Which occupied and virtual blocks of T1 and T2 matter: 8 electrons in 6 orbitals of formaldehyde oxide with its H4–C–O2–O3 dihedral at 20°

Formaldehyde oxide (CH₂O₂, SMILES C=[O+][O-], with its heavy atoms numbered from the left), turned about its C–O2 bond so that the dihedral H4–C–O2–O3 is 20° (from 0°). Bond lengths in Å: C–O2 1.25; C–H5 1.08. We keep 8 electrons in 6 localized RHF/6-31G orbitals, and freeze the other 16. Filled in the mean field: 1 = σ(C–H5), 2 = π(C–O2), 3 = p(O3), 4 = p′(O3). Empty: 5 = π*(C–O2), 6 = σ*(C–H5).

H = Σ h_pq E_pq + ½ Σ (pq|rs)(E_pq E_rs − δ_qr E_ps), where E_pq = a_p†a_q + b_p†b_q, and a and b annihilate up and down electrons. Our bounds are for this finite model, defined by these rounded integrals, with h_pq = h_qp, (pq|rs) = (qp|rs) = (rs|pq) and all others zero. Repulsion integrals under 4 were replaced by their mean field. All energies are in millihartree.
h11 = −3003, h22 = −3222, h33 = −3533, h44 = −3470, h55 = −2823, h66 = −2077, h12 = 24, h13 = 20, h14 = −1, h16 = −257, h23 = 16, h24 = −166, h25 = 173, h26 = 7, h36 = −44, h45 = −192, h46 = −13, h56 = −14
(11|11) = 707, (11|22) = 357, (11|33) = 189, (11|44) = 211, (11|55) = 428, (11|66) = 647, (22|22) = 600, (22|33) = 318, (22|44) = 331, (22|55) = 507, (22|66) = 350, (33|33) = 779, (33|44) = 660, (33|55) = 315, (33|66) = 192, (44|44) = 689, (44|55) = 336, (44|66) = 211, (55|55) = 514, (55|66) = 414, (66|66) = 646
(12|12) = 13, (14|14) = 4, (15|15) = 32, (16|16) = 159, (24|24) = 14, (25|25) = 151, (26|26) = 8, (34|34) = 35, (35|35) = 4, (45|45) = 68, (56|56) = 20
(11|13) = 5, (11|16) = 12, (11|24) = −37, (11|25) = 87, (11|26) = −5, (11|36) = −10, (11|45) = −77, (22|16) = 68, (22|24) = 18, (22|25) = −118, (22|26) = 4, (22|45) = −45, (22|56) = −5, (33|13) = −5, (33|16) = 27, (33|24) = 34, (33|25) = −52, (33|36) = 24, (33|45) = 131, (33|46) = 4, (44|13) = −4, (44|16) = 32, (44|24) = 33, (44|25) = −45, (44|36) = 18, (44|45) = 134, (44|46) = 4, (55|16) = 95, (55|24) = −9, (55|25) = −9, (55|45) = −52, (66|13) = 6, (66|16) = −17, (66|24) = −33, (66|25) = 78, (66|26) = −5, (66|36) = −10, (66|45) = −71
(12|14) = −7, (12|15) = 20, (12|26) = 9, (12|46) = −4, (12|56) = 14, (13|16) = −4, (14|15) = −11, (14|26) = −4, (14|56) = −7, (15|26) = 13, (15|46) = −7, (15|56) = 22, (16|24) = −11, (16|25) = 30, (16|36) = 4, (16|45) = −21, (24|25) = −40, (24|45) = 16, (25|26) = −5, (25|45) = −24, (26|46) = −4, (26|56) = 12, (34|35) = 11, (36|45) = 7, (46|56) = −6

We want the energy E of the lowest singlet to within 0.15, using only some blocks of the three-index conditions. A block takes each factor from one class of the mean field's orbitals: occupied (o), {1,2,3,4}; virtual (v), {5,6}. The variational 2-RDM (two-electron reduced density matrix) lower bound, or bootstrap, is a semidefinite program. Its unknowns are the one- and two-body moments (expectation values), and it minimizes ⟨H⟩ under conditions that the true state meets. The moments that it finds, the minimizer, need not be those of any state. They can be taken real, and averaged over spin rotations. We start with the sum rules ⟨N⟩ = 8, ⟨E_pq N⟩ = 8⟨E_pq⟩ and ⟨S²⟩ = 0, and with ⟨O†O⟩ ≥ 0 for every O that removes two electrons (the P condition), adds two (Q) or moves one (G). At each step we try further conditions, shortlist them, and from that list keep the cheapest that meets the target, or else the cheapest that gains at least nine tenths as much as the best. A new block can be a matrix of its own, or share one with other blocks, which adds the entries between them. If it joins the last matrix that we kept, we count only the rise in cost.

For orbital 1, say, α1 = a1†a1, β1 = b1†b1, α1′ = 1 − α1, n1 = E11, m1 = 2 − n1, S1 is its spin, and z1 and d1 project on zero and double occupation. A configuration lists the number of electrons in each orbital. The upper bound comes from a trial state, here the lowest singlet eigenvector, at −15607.566. Its main configurations, with their weights rounded down, are 222200 92.2%, 202220 3.6%, 212120 1.4%, 222020 0.87%, 022202 0.70%, 222110 0.35%. Numbers are computed in floating point unless they are called proved. Proved bounds are rounded outwards. Unproved energies and gains can be off by 1 in their last digit, as we round them so that they add up. Working uses the printed numbers, an expectation value given without working uses the unrounded moments, and a 0 may be a small number rounded.

Step 1. P, Q and G give −15609.667, which leaves a gap of 2.101. We show a few of the moments, rounded, in units of 10⁻⁴. We mostly pick ones that differ a lot from the trial state's, or that a test below depends on.
moment | meaning | trial state | minimizer
z1 | σ(C–H5) empty | 80 | 97
m1m2 | holes in σ(C–H5) times holes in π(C–O2) | 32 | 88
m1n5 | holes in σ(C–H5) times electrons in π*(C–O2) | 63 | 137
m1n6 | holes in σ(C–H5) times electrons in σ*(C–H5) | 334 | 395
n5n6 | electrons in π*(C–O2) times electrons in σ*(C–H5) | 50 | 133
E61² | a pair from σ(C–H5) to σ*(C–H5) | −1742 | −1878
E21E65 | electrons from σ(C–H5) to π(C–O2) and from π*(C–O2) to σ*(C–H5) | −256 | −329
Against the trial state, the minimizer changes the terms of H that move no electrons by +2.87. Among the others, it saves most on moving a pair from σ(C–H5) to σ*(C–H5) (−2.16), then two electrons from σ(C–H5) and π(C–O2) to π*(C–O2) and σ*(C–H5) (−0.71), then a pair from σ(C–H5) to π*(C–O2) (−0.70).

To find the numbered tests, we scan thousands of simple three-index inequalities at the minimizer, and pick a few that it breaks, favouring short ones with a large estimated gain.

Erdahl's T2 condition is ⟨O†O + OO†⟩ ≥ 0 for any sum O of products of a creator followed by two annihilators. The three-body terms cancel.
(1) This tests the amplitude for moving two electrons from σ(C–H5) and π*(C–O2) to π(C–O2) and σ*(C–H5) with the T2 operators u = b1†a1a6, v = b1†a2a5 and w = b2†a1a5, writing (u,v) for ⟨u†v + vu†⟩.
(u,u) = ⟨α1β1′α6 + α1′β1α6′⟩ = ⟨½ m1 − z1 + ⅔ S1·S6⟩ = ½(204) − 97 + ⅔(−4) ≈ 2.3
(v,v) = ⟨β1′α2α5 + β1α2′α5′⟩ = ⟨½ m2 − ¼ m1m2 + ¼ m1n5 − ¼ m2n5 + ⅓ S1·S2 + ⅓ S1·S5 + ⅓ S2·S5⟩ = ½(941) − ¼(88) + ¼(137) − ¼(1854) + ⅓(−3) + ⅓(4) + ⅓(−21) ≈ 12.6
(w,w) = ⟨α1β2′α5 + α1′β2α5′⟩ = ⟨½ m1 − ¼ m1m2 − ¼ m1n5 + ¼ m2n5 + ⅓ S1·S2 + ⅓ S1·S5 + ⅓ S2·S5⟩ = ½(204) − ¼(88) − ¼(137) + ¼(1854) + ⅓(−3) + ⅓(4) + ⅓(−21) ≈ 503
(u,v) = ⟨a1†a6†a5a2⟩ = ⟨⅙ E12E65 − ⅙ E62E15⟩ = ⅙(−3) − ⅙(−2) ≈ −0.2
(u,w) = ⟨−a6†b2†b1a5⟩ = ⟨−⅓ E21E65 − ⅙ E61E25⟩ = −⅓(−329) − ⅙(172) = 81
(v,w) = ⟨−a2†b2†b1a1⟩ = ⟨−½ E21²⟩ = −½(90) = −45
For O = 6u − 2v − w, (O,O) = 36(2.3) + 4(12.6) + 503 − 24(−0.2) − 12(81) + 4(−45) = −511, which is impossible. The trial state gives 146.

(2) This tests the amplitude for moving two electrons from σ(C–H5) and π*(C–O2) to π(C–O2) and σ*(C–H5) with the T2 operators u = E21a6, v = E56a6 and w = E12a6.
(u,u) = ⟨m1 − ½ m1m2 − ½ m1n6 + ½ m2n6 − 2 S1·S2⟩ = 204 − ½(88) − ½(395) + ½(85) − 2(−3) = 11
(v,v) = ⟨½ n5 + d6 − ½ n5n6⟩ = ½(1333) + 96 − ½(133) = 696
(w,w) = ⟨m2 − ½ m1m2 + ½ m1n6 − ½ m2n6 − 2 S1·S2⟩ = 941 − ½(88) + ½(395) − ½(85) − 2(−3) = 1058
(u,v) = ⟨½ E21E65⟩ = ½(−329) = −164.5
(u,w) = ⟨E21²⟩ = 90
(v,w) = ⟨½ E12E65⟩ = ½(−3) = −1.5
For O = 9u + 2v − w, (O,O) = 81(11) + 4(696) + 1058 + 36(−164.5) − 18(90) − 4(−1.5) = −2803, which is impossible. The trial state gives 1577.

T1 is like T2, but for products of three annihilators.
A condition's cost is its number of Lagrange multipliers: one for an equation or inequality, and r(r + 1)/2 for each spin block with r rows, which makes 2034 for P, Q and G. Its least eigenvalue is that of its matrix at the current minimizer, in the moments' units, with a row for each distinct product of operators. Its gain is the rise in the bound when we add it and solve again.
condition | cost | least eigenvalue | gain
T1 on ooo | 220 | 9259 | 0.000
T1 on oov | 606 | −22 | 1.017
T1 on ovv | 146 | −22 | 0.368
T1 on vvv | 3 | 9264 | 0.000
T2 on o†oo | 2380 | −0.09 | 0.000
T2 on o†ov | 2608 | −23 | 1.338
T2 on o†vv | 146 | 9244 | 0.000
T2 on v†oo | 606 | 9244 | 0.000
T2 on v†ov | 664 | −21 | 0.512
T2 on v†vv | 39 | 1.3 | 0.000
We keep T2 on o†ov, and the gap falls to 0.763.

Step 2. The unit is now 10⁻⁵.
moment | meaning | trial state | minimizer
m1n5 | holes in σ(C–H5) times electrons in π*(C–O2) | 626 | 1309
m1n6 | holes in σ(C–H5) times electrons in σ*(C–H5) | 3337 | 3479
n5n6 | electrons in π*(C–O2) times electrons in σ*(C–H5) | 497 | 1120
E51E56 | electrons from σ(C–H5) to π*(C–O2) and from σ*(C–H5) to π*(C–O2) | 23 | −91
E51E62 | electrons from σ(C–H5) to π*(C–O2) and from π(C–O2) to σ*(C–H5) | −3305 | −4346

(3) This tests the amplitude for moving an electron from π(C–O2) to π*(C–O2) with the T1 operators u = b1a5a6, v = a1b2a6 and w = a1b4a6.
(u,u) = ⟨β1α5α6 + β1′α5′α6′⟩ = ⟨½ m1 − ¼ m1n5 − ¼ m1n6 + ¼ n5n6 − ⅓ S1·S5 − ⅓ S1·S6 + ⅓ S5·S6⟩ = 32
(v,v) = ⟨α1β2α6 + α1′β2′α6′⟩ = ⟨½ n6 + ¼ m1m2 − ¼ m1n6 − ¼ m2n6 − ⅓ S1·S2 + ⅓ S1·S6 − ⅓ S2·S6⟩ = 109
(w,w) = ⟨α1β4α6 + α1′β4′α6′⟩ = ⟨½ n6 + ¼ m1m4 − ¼ m1n6 − ¼ m4n6 − ⅓ S1·S4 + ⅓ S1·S6 − ⅓ S4·S6⟩ = 76
(u,v) = ⟨−a5†b1†b2a1⟩ = ⟨⅙ E52m1 − ⅓ E51E12⟩ = 72
(u,w) = ⟨−a5†b1†b4a1⟩ = ⟨⅙ E54m1 − ⅓ E51E14⟩ = −56
(v,w) = ⟨−b4†b2α1′ + b4†b2α6⟩ = ⟨−⅓ E42m1 + ⅓ E42n6 + ⅙ E41E12 + ⅙ E62E46⟩ = −32
For O = 3u − v + w, (O,O) = 9(32) + 109 + 76 − 6(72) + 6(−56) − 2(−32) = −231, which is impossible. The trial state gives 144.

(4) This tests the amplitude for moving two electrons from σ(C–H5) and σ*(C–H5) to π*(C–O2) with the T2 operators u = b5†a1a6, v = b6†a5a6 and w = b6†a4a6.
(u,u) = ⟨α1β5′α6 + α1′β5α6′⟩ = ⟨½ n6 + ¼ m1n5 − ¼ m1n6 − ¼ n5n6 + ⅓ S1·S5 + ⅓ S1·S6 + ⅓ S5·S6⟩ = ½(1877) + ¼(1309) − ¼(3479) − ¼(1120) + ⅓(7) + ⅓(−46) + ⅓(−185) ≈ 41
(v,v) = ⟨α5α6β6′ + α5′α6′β6⟩ = ⟨½ n6 − d6 + ⅔ S5·S6⟩ = ½(1877) − 787 + ⅔(−185) ≈ 28.2
(w,w) = ⟨α4α6β6′ + α4′α6′β6⟩ = ⟨½ n6 − d6 + ⅔ S4·S6⟩ = ½(1877) − 787 + ⅔(17) ≈ 163
(u,v) = ⟨−a5†b5†b6a1⟩ = ⟨−½ E51E56⟩ = −½(−91) = 45.5
(u,w) = ⟨−a1†b6†b5a4⟩ = ⟨−⅓ E14E65 − ⅙ E64E15⟩ = −⅓(183) − ⅙(−48) = −53
(v,w) = ⟨a5†a4α6 − a5†a4β6⟩ = ⟨−⅙ E54n6 − ⅓ E64E56⟩ = −⅙(−113) − ⅓(−88) ≈ 48
For O = 2u − 2v + w, (O,O) = 4(41) + 4(28.2) + 163 − 8(45.5) + 4(−53) − 4(48) ≈ −328, which is impossible. The trial state gives 279.

From here on we list a block on its own only if its least eigenvalue is negative, and among the six lowest for single blocks. We try only a few shared matrices: up to five that add a block to the last matrix that we kept and, from step 3, up to two that pair new blocks of the other type, T1 or T2. Where there are more to choose from, we compare their least eigenvalues, and favour low ones. We solve with 14 conditions, and list 8.
condition | cost | least eigenvalue | gain
T1 on oov | 606 | −13 | 0.033
T1 on ovv | 146 | −35 | 0.013
T2 on v†ov | 664 | −63 | 0.088
T2 on o†ov and o†oo in one matrix | 7244 | −70 | 0.092
T2 on o†ov and o†vv in one matrix | 1298 | −32 | 0.067
T2 on o†ov and v†oo in one matrix | 3038 | −85 | 0.359
T2 on o†ov and v†ov in one matrix | 3224 | −123 | 0.361
T2 on o†ov and v†vv in one matrix | 615 | −81 | 0.204
The last addition has cut the gain of T1 on oov from 1.017 to 0.033. We keep T2 on o†ov and v†oo in one matrix, and the gap falls to 0.404.

Step 3. The unit is now 10⁻⁴.
moment | meaning | trial state | minimizer
m1n5 | holes in σ(C–H5) times electrons in π*(C–O2) | 63 | 89
n5n6 | electrons in π*(C–O2) times electrons in σ*(C–H5) | 50 | 67
E51E12 | electrons from σ(C–H5) to π*(C–O2) and from π(C–O2) to σ(C–H5) | −2 | −12
E51E56 | electrons from σ(C–H5) to π*(C–O2) and from σ*(C–H5) to π*(C–O2) | 2 | −12
E61E52 | electrons from σ(C–H5) to σ*(C–H5) and from π(C–O2) to π*(C–O2) | −413 | −481

(5) This tests the amplitude for moving an electron from π(C–O2) to π*(C–O2) with the T1 operators u = b1a5a6, v = a1b2a6 and w = a1b5a6.
(u,u) = ⟨β1α5α6 + β1′α5′α6′⟩ = ⟨½ m1 − ¼ m1n5 − ¼ m1n6 + ¼ n5n6 − ⅓ S1·S5 − ⅓ S1·S6 + ⅓ S5·S6⟩ = ½(196) − ¼(89) − ¼(341) + ¼(67) − ⅓(3) − ⅓(−7) + ⅓(−16) = 3.25
(v,v) = ⟨α1β2α6 + α1′β2′α6′⟩ = ⟨½ n6 + ¼ m1m2 − ¼ m1n6 − ¼ m2n6 − ⅓ S1·S2 + ⅓ S1·S6 − ⅓ S2·S6⟩ = ½(185) + ¼(37) − ¼(341) − ¼(34) − ⅓(−12) + ⅓(−7) − ⅓(1) ≈ 9.3
(w,w) = ⟨α1β5α6 + α1′β5′α6′⟩ = ⟨½ m1 − ¼ m1n5 − ¼ m1n6 + ¼ n5n6 − ⅓ S1·S5 + ⅓ S1·S6 − ⅓ S5·S6⟩ = ½(196) − ¼(89) − ¼(341) + ¼(67) − ⅓(3) + ⅓(−7) − ⅓(−16) = 9.25
(u,v) = ⟨−a5†b1†b2a1⟩ = ⟨⅙ E52m1 − ⅓ E51E12⟩ = ⅙(18) − ⅓(−12) = 7
(u,w) = ⟨−a1†b5†b1a5⟩ = ⟨⅔ S1·S5⟩ = ⅔(3) = 2
(v,w) = ⟨−b5†b2α1′ + b5†b2α6⟩ = ⟨−⅓ E52m1 + ⅓ E52n6 + ⅙ E51E12 + ⅙ E62E56⟩ = −⅓(18) + ⅓(9) + ⅙(−12) + ⅙(4) ≈ −4.3
For O = 3u − 2v − w, (O,O) = 9(3.25) + 4(9.3) + 9.25 − 12(7) − 6(2) + 4(−4.3) = −37.5, which is impossible. The trial state gives 28.

(6) This tests the amplitude for moving two electrons from σ(C–H5) and σ*(C–H5) to π*(C–O2) with the T2 operators u = b6†a5a6, v = b5†a1a6 and w = b6†a1a5.
(u,u) = ⟨α5α6β6′ + α5′α6′β6⟩ = ⟨½ n6 − d6 + ⅔ S5·S6⟩ = ½(185) − 79 + ⅔(−16) ≈ 2.8
(v,v) = ⟨α1β5′α6 + α1′β5α6′⟩ = ⟨½ n6 + ¼ m1n5 − ¼ m1n6 − ¼ n5n6 + ⅓ S1·S5 + ⅓ S1·S6 + ⅓ S5·S6⟩ = ½(185) + ¼(89) − ¼(341) − ¼(67) + ⅓(3) + ⅓(−7) + ⅓(−16) ≈ 6.1
(w,w) = ⟨α1α5β6′ + α1′α5′β6⟩ = ⟨½ n5 − ¼ m1n5 + ¼ m1n6 − ¼ n5n6 + ⅓ S1·S5 + ⅓ S1·S6 + ⅓ S5·S6⟩ = ½(1324) − ¼(89) + ¼(341) − ¼(67) + ⅓(3) + ⅓(−7) + ⅓(−16) ≈ 702
(u,v) = ⟨−a5†b5†b6a1⟩ = ⟨−½ E51E56⟩ = −½(−12) = 6
(u,w) = ⟨−a6†a1α5 + a6†a1β6⟩ = ⟨½ E61n6 − ⅙ E61n5 + ⅙ E51E65⟩ = ½(19) − ⅙(−110) + ⅙(9) ≈ 29.3
(v,w) = ⟨−a6†b6†b5a5⟩ = ⟨−½ E65²⟩ = −½(53) = −26.5
For O = 15u − 11v − w, (O,O) = 225(2.8) + 121(6.1) + 702 − 330(6) − 30(29.3) + 22(−26.5) ≈ −1372, which is impossible. The trial state gives 835.

We solve with 14 conditions, and list 9.
condition | cost | least eigenvalue | gain
T1 on oov | 606 | −0.58 | 0.003
T1 on ovv | 146 | −0.15 | 0.001
T2 on v†ov | 664 | −0.06 | 0.000
T2 on o†ov, v†oo and o†oo in one matrix | 9580 | −6.5 | 0.073
T2 on o†ov, v†oo and o†vv in one matrix | 1858 | −2.4 | 0.037
T2 on o†ov, v†oo and v†ov in one matrix | 4440 | −11 | 0.271
T2 on o†ov, v†oo and v†vv in one matrix | 895 | −3.0 | 0.041
T1 on oov and ovv in one matrix | 1312 | −9.9 | 0.095
T1 on ooo and ovv in one matrix | 702 | −2.0 | 0.005
We keep T2 on o†ov, v†oo and v†ov in one matrix, and the gap falls to 0.133.

T2′ extends T2 by letting each of its two squares add its own single annihilators, on any of the same orbitals, to O.
These three additions cost 10086, and meet the target. For comparison, P, Q and G would leave 0.232 with all of T1 at a cost of 2695, or 0.008 with all of T2′ at a cost of 30201.

For the conditions that we kept, the Lagrange multipliers write H as a constant plus terms with nonnegative expectation values (a sum-of-squares certificate, too long to print). Rounding them and the trial state, checking in exact arithmetic and rounding the result outwards proves −15607.700 ≤ E ≤ −15607.566.
Evaluating the certificate in the trial state shows where the remaining gap is, rounded so as to add up: 0.003 in P, 0.018 in Q, 0.049 in G and 0.063 in T2 on o†ov, v†oo and v†ov in one matrix.